Ground state of 13 particles with the logarithmic repulsion −ln r on a ring torus

13 identical classical particles lie on the torus (ρ − 1.25)² + z² = 1 (ρ is the distance from the z axis). Each of the 78 pairs adds v = −ln r, with r the straight-line distance. Enclose the lowest energy E₀ over all configurations.

Bounds are rounded outwards (lower ones down, upper ones up). Gaps come from the printed bounds.

The tangent in r² at r = 3.31 gives v ≥ −0.69695 − 0.045637r² (rounded outwards). All points lie in a ball of squared radius 5.0625, so Σ_pairs r² ≤ 855.5625, and E₀ ≥ −93.5. A regular 13-gon at ρ = 2.25 has the distances 1.077, 2.091, 2.984, 3.703, 4.208, 4.467. Unrounded, they give v = −0.0741056, −0.737764, −1.09328, −1.30926, −1.43689, −1.49676, so E₀ ≤ −79.924.

The best of 600 numerical descents (point group C2), with its particles grouped by place on the meridian, and with distances and energies from the unrounded positions:
particles | ρ | z | azimuths φ (°) | nearest r | Σv within
6 | 2.08 to 2.15 | 0.43 to 0.55 | 0 57 112 167 223 274 | 1.3 to 1.38 | −16.5256
1 | 2.25 | 0 | 306 | 1.299 | 0
6 | 2.08 to 2.15 | −0.55 to −0.43 | 29 84 140 195 252 338 | 1.3 to 1.38 | −16.5256
Pairs between rows add −6.2498 (1 with 2), −35.2376 (1 with 3), −6.2498 (2 with 3). The total, verified and rounded up, gives E₀ ≤ −80.788.

Let K(x, x′) = Σ_m K_m(s, s′) cos m(φ − φ′), s being the place on the meridian. If each K_m is a positive semidefinite form in a few functions of s, then Σ_ij K, with i = j included, is a sum of squares. Subtracting it and sharing the one-body terms among the pairs gives E₀ ≥ 78 min [v − 2K(x, x′) + W(x) + W(x′)] with W = −K(x, x)/12. With functions adapted to the trial configuration above, a semidefinite program picks K at sampled positions, and the minimum is then bounded rigorously on small cells that cover all positions. Its dual, the relaxed optimum, is a pair distribution that no configuration need have. The table gives its (uncertified) particle count and mean z in zones cut midway between the rows above, omitting zones with under 0.01 and merging neighbours whose means nearly coincide. Gaps are relative to 13a|v′(a)| = 13.0, with a = 1.37 the median nearest distance.
functions for m = 0, 1, … | relaxed optimum | lower bound | gap | seconds
4 1 1 | 0.02 at 0.42, 12.96 at ≈0, 0.02 at −0.48 | −86.43 | 43% | 6.7
4 2 2 1 1 | 2.1 at 0.57, 9.13 at −0.01, 1.77 at −0.64 | −82.20 | 11% | 7.0
6 5 3 2 2 1 1 | 5.96 at 0.43, 1.03 at ≈0, 6.01 at −0.43 | −80.929 | 1.1% | 5.7
10 7 5 4 4 3 2 2 1 | 6.5 at 0.46, 6.5 at −0.46 | −80.852 | 0.49% | 8.2
12 11 9 7 6 5 4 4 3 2 2 1 1 | 6.5 at 0.46, 6.5 at −0.46 | −80.850 | 0.48% | 13

A harmonic costs nothing on a thin ring where its own sum vanishes. On the trial's first row of 6, the unrounded angles give Σ_ij cos m(φ − φ′) = 0.31, 0.45, 0.63, 0.98, 1.64, 14.57, 19.73, 2.42, 0.99, 0.15, 0.3, 1.19 for m = 1 to 12. Of the best kernel's gap of 0.062 (with shares from unrounded values), 32% is the trial's Σ_ij K, led by m = 2 (8%), m = 3 (7%), m = 4 (5%) and m = 5 (4%). Passing from sampled positions to whole cells loses 10%, and the rest is pairs above the minimum.

In all, −80.850 ≤ E₀ ≤ −80.788, a gap of 0.48% against the tangent's 98%.